Two-electron density-matrix bounds for ZnF⁻, (8e, 7o)

The bond length is set to 1.86 Å. H is the Coulomb Hamiltonian of 8 electrons in the 7 natural orbitals of a ¹A₁ CASSCF/cc-pVTZ solution, with 16 inner orbitals (9 a₁, 1 a₂, 3 b₁, 3 b₂) kept full. This finite model is defined by its integrals in double precision, and its lower bounds say nothing about the continuum.

Orbitals (C2v labels; outer means beyond the valence shells):
1 (a₁): F 2sσ
2 (b₁), 3 (b₂): F 2pπ
4 (a₁): F 2pσ
5 (a₁): outer F pσ
6 (b₁), 7 (b₂): outer F pπ

The determinant Φ with occupations |2222000⟩ lies at −1877.3509 hartree. E is H's lowest singlet eigenvalue, in millihartree (mEh) from there, and −E will be called the correlation energy. How closely does each positivity condition bound E, and what does it forbid?

Energy bounds are rounded outwards (lower ones down, upper ones up). The gaps and percentages that follow come from the printed numbers, and are rounded down where marked ≥.

⟨H⟩ is linear in the one- and two-electron density matrices (the moments), so its minimum under conditions that every state obeys is a lower bound, here certified in interval arithmetic. The minimizing moments are called the optimum. With annihilators a, occupations n = a†a and their total N, ⟨B†B⟩ ≥ 0 for any linear combination B of monomials aa (D), a†a† (Q) or a†a (G). For aaa (T1) or a†aa (T2), the three-electron terms cancel in ⟨B†B + BB†⟩ ≥ 0. The moments are spin-invariant, and obey the sum rules ⟨X(N − 8)⟩ = ⟨XS_z⟩ = 0 for X = 1 or a†a. So the 8 electrons form 10 singlet and 18 triplet pairs, and the 6 holes 6 and 9. The 209 distinct moments fill blocks of these sizes.
operators | A₁ | A₂ | B₁ | B₂
D, Q, spin 0 | 12 | 4 | 6 | 6
D, Q, spin 1 | 5 | 4 | 6 | 6
G, spin 0 | 17 | 8 | 12 | 12
G, spin 1 | 17 | 8 | 12 | 12
T1, spin 1/2 | 32 | 24 | 28 | 28
T1, spin 3/2 | 7 | 12 | 8 | 8
T2, spin 1/2 | 99 | 72 | 86 | 86
T2, spin 3/2 | 39 | 36 | 36 | 36

H couples Φ by V = 297 mEh to a function with occupations |2121110⟩ that lies Δ = 3042 above it, so those two alone reach about Δ/2 − √(V² + Δ²/4) = −29. Full CI (142 ¹A₁ functions) gives a state Ψ with the leading weights |2222000⟩ 0.972, |2121110⟩ 0.0056, |2211101⟩ 0.0056, |2112011⟩ 0.0055, |2220200⟩ 0.0036, |2022020⟩ 0.0031 and occupations 2.000, 1.982, 1.982, 1.981, 0.020, 0.018, 0.018. Ψ proves E ≤ −104.284 and is numerically exact, so a lower bound's gap to that is its own slack. Among cheaper upper bounds, CISD (30 functions) gives −100.8, CISDT (72 functions) gives −100.9 and CISDTQ (121 functions) gives −104.251.

In the ladder, Pauli caps each spin orbital at one electron. An eigenvalue is the least value of a condition's mean square over B with coefficients of norm 1, and the last column has those below −10⁻⁵ of the next two conditions, at each optimum.
conditions | E ≥ | gap | gap over −E | seconds | eigenvalues
D | −6559 | 6454.716 | 6190% | 0.02 | Q −1.9, G −5.9
D+Pauli | −3073 | 2968.716 | 2847% | 0.02 | Q −1.0, G −3.6
DQ | −628 | 523.716 | 502% | 0.03 | G −0.81, T1 −0.16
DG | −114.37 | 10.086 | 9.7% | 0.05 | Q −0.015, T1 −0.0084
DQG | −106.164 | 1.880 | 1.8% | 0.06 | T1 −0.00028, T2 −0.00044
DQG+T1 | −105.874 | 1.590 | 1.5% | 0.1 | T2 −0.00028
DQG+T2 | −104.492 | 0.208 | 0.20% | 0.5 | –
DQG+T1+T2 | −104.492 | 0.208 | 0.20% | 0.6 | –

D alone lets orbital 1 [F 2sσ] hold 3.87 electrons, and Pauli closes 54% of the D gap.

The D+Pauli optimum violates Q, for example on orbitals 1 [F 2sσ] and 4 [F 2pσ]. Take B₁ = a†₁↑a†₁↓ and B₂ = a†₄↑a†₄↓.
rounded mean of | Ψ | D+Pauli
B₁†B₁ = (1−n₁↑)(1−n₁↓) = 1 − n₁↑ − n₁↓ + n₁↑n₁↓ | 0.000 | 1.009
B₂†B₂ = (1−n₄↑)(1−n₄↓) = 1 − n₄↑ − n₄↓ + n₄↑n₄↓ | 0.004 | 1.002
B₁†B₂ = a₁↓a₁↑a†₄↑a†₄↓ = a†₄↑a†₄↓a₁↓a₁↑ | 0.001 | −2.003
For B = B₁ + B₂, the last column gives ⟨B†B⟩ = 1.009 + 1.002 − 2×2.003 = −1.995, against 0.006 in Ψ. In all, Q closes 82% of the D+Pauli gap. Imposing this 2×2 block alone gives E ≥ −2939, or 5.5% of the gain from Q. All of Q on these 2 orbitals gives E ≥ −2621, or 18% of that gain.

The DQ optimum violates G, for example on orbitals 2, 3 [F 2pπ] and 6, 7 [outer F pπ]. Take B₁ = a†₆↓a₂↓, B₂ = a†₇↑a₃↑ and B₃ = a†₂↑a₆↑.
rounded mean of | Ψ | DQ
B₁†B₁ = n₂↓(1−n₆↓) = n₂↓ − n₂↓n₆↓ | 0.991 | 0.934
B₂†B₂ = n₃↑(1−n₇↑) = n₃↑ − n₃↑n₇↑ | 0.991 | 0.934
B₃†B₃ = (1−n₂↑)n₆↑ = n₆↑ − n₂↑n₆↑ | 0.009 | 0.066
B₁†B₂ = a†₂↓a₆↓a†₇↑a₃↑ = −a†₂↓a†₇↑a₆↓a₃↑ | 0.006 | 0.000
B₁†B₃ = a†₂↓a₆↓a†₂↑a₆↑ = a†₂↑a†₂↓a₆↓a₆↑ | −0.057 | −0.248
B₂†B₃ = a†₃↑a₇↑a†₂↑a₆↑ = a†₂↑a†₃↑a₇↑a₆↑ | −0.033 | −0.247
For B = B₁ + B₂ + 3B₃, the last column gives ⟨B†B⟩ = 0.934 + 0.934 + 9×0.066 + 2×0.000 − 6×0.248 − 6×0.247 = −0.508, against 1.535 in Ψ. In all, G closes 99.6% of the DQ gap. Imposing this 3×3 block alone gives E ≥ −593, or 6.7% of the gain from G. All of G on these 4 orbitals gives E ≥ −414, or 41% of that gain.

The DG optimum violates Q, for example on orbitals 4 [F 2pσ] and 5 [outer F pσ]. Take B₁ = a†₅↑a†₅↓ and B₂ = a†₄↑a†₄↓.
rounded mean of | Ψ | DG
B₁†B₁ = (1−n₅↑)(1−n₅↓) = 1 − n₅↑ − n₅↓ + n₅↑n₅↓ | 0.9845 | 0.9849
B₂†B₂ = (1−n₄↑)(1−n₄↓) = 1 − n₄↑ − n₄↓ + n₄↑n₄↓ | 0.0039 | 0.0031
B₁†B₂ = a₅↓a₅↑a†₄↑a†₄↓ = a†₄↑a†₄↓a₅↓a₅↑ | −0.0611 | −0.0686
In the last column the cross term's size exceeds the Cauchy–Schwarz limit √(0.9849×0.0031) = 0.0553. For B = B₁ + 11B₂, ⟨B†B⟩ = 0.9849 + 121×0.0031 − 22×0.0686 = −0.1492, against 0.1122 in Ψ. In all, Q closes 81% of the DG gap. Imposing this 2×2 block alone gives E ≥ −114.26, or 1.3% of the gain from Q. All of Q on these 2 orbitals gives E ≥ −114.25, or 1.5% of that gain.

The DQG optimum violates T1, for example on orbitals 1 [F 2sσ], 4 [F 2pσ] and 5 [outer F pσ]. Take B₁ = a₄↓a₄↑a₁↑, B₂ = a₅↓a₅↑a₁↑ and B₃ = a₅↓a₅↑a₄↑ (braces are anticommutators).
rounded mean of | Ψ | DQG
{B₁†, B₁} = n₁↑n₄↑n₄↓ + (1−n₁↑)(1−n₄↑)(1−n₄↓) = 1 − n₁↑ − n₄↑ − n₄↓ + n₁↑n₄↑ + n₁↑n₄↓ + n₄↑n₄↓ | 0.98442 | 0.98394
{B₂†, B₂} = n₁↑n₅↑n₅↓ + (1−n₁↑)(1−n₅↑)(1−n₅↓) | 0.00413 | 0.00407
{B₃†, B₃} = n₄↑n₅↑n₅↓ + (1−n₄↑)(1−n₅↑)(1−n₅↓) | 0.00027 | 0.00002
{B₁†, B₂} = [n₁↑ + (1−n₁↑)]a†₄↑a†₄↓a₅↓a₅↑ = a†₄↑a†₄↓a₅↓a₅↑ | −0.06107 | −0.06291
{B₁†, B₃} = −[n₄↑ + (1−n₄↑)]a†₁↑a†₄↓a₅↓a₅↑ = −a†₁↑a†₄↓a₅↓a₅↑ | 0.00222 | 0.00430
{B₂†, B₃} = [n₅↑n₅↓ − (1−n₅↑)(1−n₅↓)]a†₁↑a₄↑ = −(1 − n₅↑ − n₅↓)a†₁↑a₄↑ | −0.00012 | −0.00044
For B = B₁ + 15B₂ + 17B₃, the last column gives ⟨B†B + BB†⟩ = 0.98394 + 225×0.00407 + 289×0.00002 − 30×0.06291 + 34×0.00430 − 510×0.00044 = −0.06003, against 0.17388 in Ψ. In all, T1 closes 15% of the DQG gap. Imposing this 3×3 block alone gives E ≥ −106.160, or 1.4% of the gain from T1. All of T1 on these 3 orbitals gives E ≥ −106.145, or 6.6% of that gain.

The DQG optimum violates T2, for example on orbitals 1 [F 2sσ] and 6 [outer F pπ]. For B = a†₁↓a₆↑a₁↑, {B†, B} = n₁↑(1−n₁↓)n₆↑ + (1−n₁↑)n₁↓(1−n₆↑) = n₁↓ − n₁↑n₁↓ + n₁↑n₆↑ − n₁↓n₆↑ has the mean 0.00002 in Ψ, but −0.00006 in that optimum. In all, T2 closes 89% of the DQG gap. Imposing this inequality alone gives E ≥ −106.134, or 1.8% of the gain from T2. All of T2 on these 2 orbitals gives E ≥ −106.134, or 1.8% of that gain.

The DQG+T1 optimum violates T2, for example on orbitals 1 [F 2sσ] and 2 [F 2pπ]. For B = a†₁↓a₂↓a₁↑, {B†, B} = n₁↑(1−n₁↓)n₂↓ + (1−n₁↑)n₁↓(1−n₂↓) = n₁↓ − n₁↑n₁↓ + n₁↑n₂↓ − n₁↓n₂↓ has the mean 0.00004 in Ψ, but −0.00005 in that optimum. In all, T2 closes 87% of the DQG+T1 gap. Imposing this inequality alone gives E ≥ −105.860, or 1.0% of the gain from T2. All of T2 on these 2 orbitals gives E ≥ −105.855, or 1.4% of that gain.

The optima's moments, here and above, are uncertified. In this selection, n with no arrow counts both spins, and S is an orbital's spin.
rounded mean of | Ψ | DQG+T1+T2 | DQG+T1 | DQG | DQ
n₁ | 2.000 | 2.000 | 1.999 | 1.999 | 2.000
n₂, n₃ | 1.982 | 1.982 | 1.981 | 1.981 | 1.869
n₄ | 1.981 | 1.981 | 1.980 | 1.980 | 1.869
n₅ | 0.020 | 0.020 | 0.020 | 0.020 | 0.131
n₆, n₇ | 0.018 | 0.019 | 0.019 | 0.019 | 0.131
a†₅↑a†₅↓a₄↓a₄↑ | −0.061 | −0.061 | −0.063 | −0.063 | −0.248
a†₆↑a†₆↓a₂↓a₂↑ | −0.057 | −0.057 | −0.058 | −0.058 | −0.248
a†₆↑a†₆↓a₁↓a₁↑ | −0.008 | −0.008 | −0.010 | −0.010 | −0.005
S₂·S₆ | −0.008 | −0.008 | −0.008 | −0.008 | 0.000

So −104.492 ≤ E ≤ −104.284. CISD provably holds at least 100.8/106.164 ≥ 94.9% of the correlation energy by DQG, and 100.8/104.492 ≥ 96.4% by DQG+T1+T2.